Quenched free energy of a disordered directed polymer on three lanes

A directed path runs along three lanes, and at each step stays, with weight x, or moves to an adjacent lane. It then gains the weight u, v or w of the lane it is in. Steps are independently of type A with x = 3, B with x = 6 or C with x = 4, with probabilities 1/2, 1/4 and 1/4, and u = 2, v = 1 and w = 1 throughout. Bound γ = lim ⟨ln Z⟩/N = −βf per step.

Bounds are rounded outwards (lower ones down, upper ones up), as are the least and greatest ratios below. Gaps come from the printed numbers.

The state is the lane. From the old state (row) to the new (column), the transfer matrices are A = [6 1 0; 2 3 1; 0 1 3], B = [12 1 0; 2 6 1; 0 1 6] and C = [8 1 0; 2 4 1; 0 1 4].

By Jensen, averaging Z itself bounds γ from above: (1/2)A + (1/4)B + (1/4)C = [8 1 0; 2 4 1; 0 1 4] has the characteristic polynomial λ³ − 16λ² + 77λ − 112 and top eigenvalue 8.4709, so γ ≤ 2.1367. Multiplying each type's matrix by some c > 0 only adds ⟨ln c⟩ to γ, but can improve this annealed bound (Morita). Annealing shifts the types' frequencies to 0.388, 0.362 and 0.250, and c = (9, 5, 7) counters that. It gives [112 15 0; 30 56 15; 0 15 56]/2, with eigenvalue 59.7524, and subtracting (1/2) ln 9 + (1/4) ln 5 + (1/4) ln 7 leaves γ ≤ 2.1028. Such weights on runs of 2 and 3 steps give 2.1027 and 2.1027. From below, ln Z is convex in the entries' logarithms, so each entry may be replaced by its geometric mean: [7.6673 1 0; 2 3.8337 1; 0 1 3.8337] has eigenvalue 8.1562, and γ ≥ 2.0987.

End the product of matrices with the column e = (4, 3, 1), which doesn't change γ. A step M after the k steps W multiplies Z by a weighted mean of the ratios of WMe's components to We's, whatever came earlier. So the mean logarithms of the least and greatest ratio bound γ.
k = 0: Ae = (27, 18, 6): 6 to 27/4; Be = (51, 27, 9): 9 to 51/4; Ce = (35, 21, 7): 7 to 35/4. So (1/2) ln 6 + (1/4) ln 9 + (1/4) ln 7 ≤ γ ≤ (1/2) ln(27/4) + (1/4) ln(51/4) + (1/4) ln(35/4), or 1.931 ≤ γ ≤ 2.134.
k = 1: AAe = (180, 114, 36): 6 to 20/3; ABe = (333, 192, 54): 9 to 37/3; ACe = (231, 140, 42): 7 to 77/9; BAe = (342, 168, 54): 6 to 114/17; BBe = (639, 273, 81): 9 to 213/17; BCe = (441, 203, 63): 7 to 147/17; CAe = (234, 132, 42): 6 to 234/35; CBe = (435, 219, 63): 9 to 87/7; CCe = (301, 161, 49): 7 to 43/5. So 1.931 ≤ γ ≤ 2.117.
k = 2: AAAe = (1194, 738, 222): 37/6 to 199/30; AABe = (2190, 1296, 354): 59/6 to 73/6; AACe = (1526, 924, 266): 133/18 to 763/90; ABAe = (2220, 1242, 330): 55/9 to 20/3; ABBe = (4107, 2178, 516): 86/9 to 37/3; ABCe = (2849, 1554, 392): 196/27 to 77/9; ACAe = (1536, 906, 258): 43/7 to 512/77; ACBe = (2829, 1590, 408): 68/7 to 943/77; ACCe = (1967, 1134, 308): 22/3 to 281/33; BAAe = (2274, 1080, 330): 55/9 to 379/57; BABe = (4188, 1872, 516): 86/9 to 698/57; BACe = (2912, 1344, 392): 196/27 to 8.515; BBAe = (4272, 1746, 492): 164/27 to 6.686; BBBe = (7941, 2997, 759): 253/27 to 12.428; BBCe = (5495, 2163, 581): 581/81 to 8.600; BCAe = (2940, 1302, 384): 128/21 to 20/3; BCBe = (5439, 2247, 597): 199/21 to 37/3; BCCe = (3773, 1617, 455): 65/9 to 77/9; CAAe = (1554, 852, 258): 43/7 to 259/39; CABe = (2856, 1488, 408): 68/7 to 476/39; CACe = (1988, 1064, 308): 22/3 to 994/117; CBAe = (2904, 1410, 384): 128/21 to 968/145; CBBe = (5385, 2451, 597): 199/21 to 359/29; CBCe = (3731, 1757, 455): 65/9 to 8.578; CCAe = (2004, 1038, 300): 300/49 to 6.658; CCBe = (3699, 1809, 471): 471/49 to 12.290; CCCe = (2569, 1295, 357): 51/7 to 367/43. The unrounded ratios give 1.970 ≤ γ ≤ 2.110.

Gaps are relative to the plain annealed bound's excess over the last row's midpoint, 0.0350.
k | sequences | γ ≥ | γ ≤ | gap | time
2 | 27 | 1.970 | 2.110 | 400% | <0.01 s
3 | 81 | 2.012 | 2.107 | 271% | <0.01 s
4 | 243 | 2.045 | 2.105 | 171% | <0.01 s
5 | 729 | 2.068 | 2.104 | 103% | <0.01 s
6 | 2,187 | 2.082 | 2.104 | 63% | 0.02 s
7 | 6,561 | 2.091 | 2.103 | 34% | 0.03 s
8 | 19,683 | 2.0962 | 2.1029 | 19% | 0.08 s
10 | 177,147 | 2.1006 | 2.1028 | 6.3% | 1 s

The periodic chain ABCA = [3942 1001 171; 1938 708 294; 318 290 312] grows at 2.1021 per step, within the bounds. Long pure stretches, with eigenvalues 6.6017, 12.3243 and 8.4709, give 2.1057, above γ.